The saturation field of the two-orbital Hubbard model on the square lattice

Spin-½ electrons move on an infinite two-dimensional lattice. Each site i also has a second orbital, labelled i′. The bond vectors, in the lattice basis, are (1,0), (0,1). Each site has four bonds.

  H = Σ_bonds [−t T_ij − t′ T_i′j′] + Σ_sites [U d_i + U₂ d_i′ + U′ n_i n_i′],

with T_ij = Σ_σ (c†_iσ c_jσ + h.c.), n_i = n_i↑ + n_i↓ and d_i = n_i↑ n_i↓. Here t = 1, t′ = 0.2, U = 4, U₂ = 4 and U′ = 4. There are n = 2 electrons per site. A field adds −ω times the total Sᶻ. What is the least ω = ω_c at which the state with all spins up is a ground state?

Bounds are rounded outwards (lower ones down, upper ones up), and Lanczos's values of Δ up. Percentages come from the printed bounds.

A lower bound on ω_c. The polarized state cannot hop, and is an eigenstate of H with energy 4 per site. If one flipped spin changes H by Δ, a dilute gas of them wins for ω < −Δ. Apply S⁻_i, summed over the cells R with phase exp(ik·R) at k = (π, π). Lanczos's recursion from this state has the diagonal elements 0, 4, 4, 4, 4 and squared couplings 16, 20, 15.2, 1636/95. Two vectors give Δ = 2 − √(4 + 16) ≤ −2.4721, and further ones −3.4031, −3.7401 and −3.9054.
A larger basis has every configuration, up to translation, that H reaches in a few steps from a flip within one site. With 100 of them, the lowest Δ is about −0.659 at k = (0, 0), −0.898 at (0, π/2), −1.652 at (0, π), −1.036 at (π/3, π/3), −2.944 at (2π/3, 2π/3), −2.889 at (π, π/2) and −3.760 at (π, π). At k = (π, π) the proved bounds are:
steps | configurations | ω_c is at least
1 | 20 | 2.4721
2 | 52 | 3.4031
3 | 100 | 3.7601
4 | 164 | 3.9201
6 | 340 | 4.0448
9 | 724 | 4.0959
10 | 884 | 4.1022
The flip can also fall apart. A hole at k = (π, π) changes H by at most −8.0000, and a distant down electron at k = (0, 0) by at most 4.0000, so ω_c ≥ 4, which is no better.

An upper bound. Spread the terms of one cell of H − ωSᶻ − μ Σ (n_i + n_i′) over equivalent places in a cluster operator h. The whole is then a positive sum of symmetric copies of h, so if all spins up is lowest in each, it is an exact ground state. The table has the least ω for which this was proved, with each type of term's total shared equally and with the shares optimized. Sites are named by position, so 10 is the site at (1,0).
row | sites | bonds | equal weights | optimized | excess over 4.1022 | seconds
(a) | 00 01 | 1 | 6.247 | 6.247 | 52% | <0.1
(b) | 00 01 10 | 2 | 6.308 | 5.657 | 38% | 0.4
(c) | 00 01 10 11 | 4 | 5.372 | 5.372 | 31% | 6
(d) | 00 01 02 11 | 3 | 6.882 | 5.334 | 30% | 17

Row (a), with sites numbered from 1 as listed, has bonds 12. At ω = 6.25 and μ = 7.123, take
  h = −2 T_12 − 0.4 T_1′2′ + 4(d_1 + d_2)/2 + 4(d_1′ + d_2′)/2 + 4(n_1 n_1′ + n_2 n_2′)/2 − 7.123(n_1 + n_2)/2 − 7.123(n_1′ + n_2′)/2 − 6.25(Sᶻ_1 + Sᶻ_2)/2 − 6.25(Sᶻ_1′ + Sᶻ_2′)/2.
All spins up has −16.496. With Sᶻ lower by ½, 1, 3/2, … the lowest levels exceed that by about 0.001, 0.002, 1.35, 2.70, 4.47, 6.25, 9.38, 12.50. So ω_c ≤ 6.25. The table's 6.247 has a separate certificate, not shown, with less rounded coefficients.

Row (b) has bonds 12 13. At ω = 5.66 and μ = 6.638, take
  h = −2(T_12 + T_13)/2 − 0.4(T_1′2′ + T_1′3′)/2 + 2.828 d_1 + 1.172(d_2 + d_3)/2 + 1.333 d_1′ + 2.667(d_2′ + d_3′)/2 + 0.96 n_1 n_1′ + 3.04(n_2 n_2′ + n_3 n_3′)/2 − 2.586 n_1 − 4.052(n_2 + n_3)/2 − 2.213 n_1′ − 4.425(n_2′ + n_3′)/2 − 2.829 Sᶻ_1 − 2.831(Sᶻ_2 + Sᶻ_3)/2 − 1.887 Sᶻ_1′ − 3.773(Sᶻ_2′ + Sᶻ_3′)/2.
All spins up has −14.936. The levels exceed that by about 0.02, 0.001, 0.61, 1.09, 1.85, 2.58, 3.73, 4.84, 5.92, 6.99, 9.47, 11.32. So ω_c ≤ 5.66. The table's 5.657 has a separate certificate.

Row (c) has bonds 12 13 24 34. At ω = 5.38 and μ = 6.675, take
  h = −2(T_12 + T_13 + T_24 + T_34)/4 − 0.4(T_1′2′ + T_1′3′ + T_2′4′ + T_3′4′)/4 + 4(d_1 + d_2 + d_3 + d_4)/4 + 4(d_1′ + d_2′ + d_3′ + d_4′)/4 + 4(n_1 n_1′ + n_2 n_2′ + n_3 n_3′ + n_4 n_4′)/4 − 6.675(n_1 + n_2 + n_3 + n_4)/4 − 6.675(n_1′ + n_2′ + n_3′ + n_4′)/4 − 5.38(Sᶻ_1 + Sᶻ_2 + Sᶻ_3 + Sᶻ_4)/4 − 5.38(Sᶻ_1′ + Sᶻ_2′ + Sᶻ_3′ + Sᶻ_4′)/4.
All spins up has −14.73. The levels exceed that by about 0.004, 0.002, 0.64, 1.23, 1.92, 2.51, 3.24, 3.81, 4.59, 5.20, 5.95, 6.61, 7.37, 8.07, 9.42, 10.76. So ω_c ≤ 5.38. The table's 5.372 has a separate certificate.

Row (d) has bonds 12 23 24. At ω = 5.34 and μ = 6.504, take
  h = −2(T_12 + T_23 + T_24)/3 − 0.4(T_1′2′ + T_2′3′ + T_2′4′)/3 + 1.333(d_1 + d_3 + d_4)/3 + 2.667 d_2 + 3(d_1′ + d_3′ + d_4′)/3 + d_2′ + 3.417(n_1 n_1′ + n_3 n_3′ + n_4 n_4′)/3 + 0.583 n_2 n_2′ − 4.461(n_1 + n_3 + n_4)/3 − 2.043 n_2 − 4.878(n_1′ + n_3′ + n_4′)/3 − 1.626 n_2′ − 2.672(Sᶻ_1 + Sᶻ_3 + Sᶻ_4)/3 − 2.668 Sᶻ_2 − 4.005(Sᶻ_1′ + Sᶻ_3′ + Sᶻ_4′)/3 − 1.335 Sᶻ_2′.
All spins up has −14.348. The levels exceed that by about 0.01, 0.002, 0.42, 0.65, 1.04, 1.26, 1.76, 2.25, 3.10, 3.86, 4.61, 5.45, 6.17, 6.99, 9.28, 10.68. So ω_c ≤ 5.34. The table's 5.334 has a separate certificate.

Row (d) is best, and equal weights reach only 5.372. Result: 4.1022 ≤ ω_c ≤ 5.334. So no larger complex can lie more than 1.2318 per flip below the best of the trial states. The upper bound comes from the separate certificate for row (d).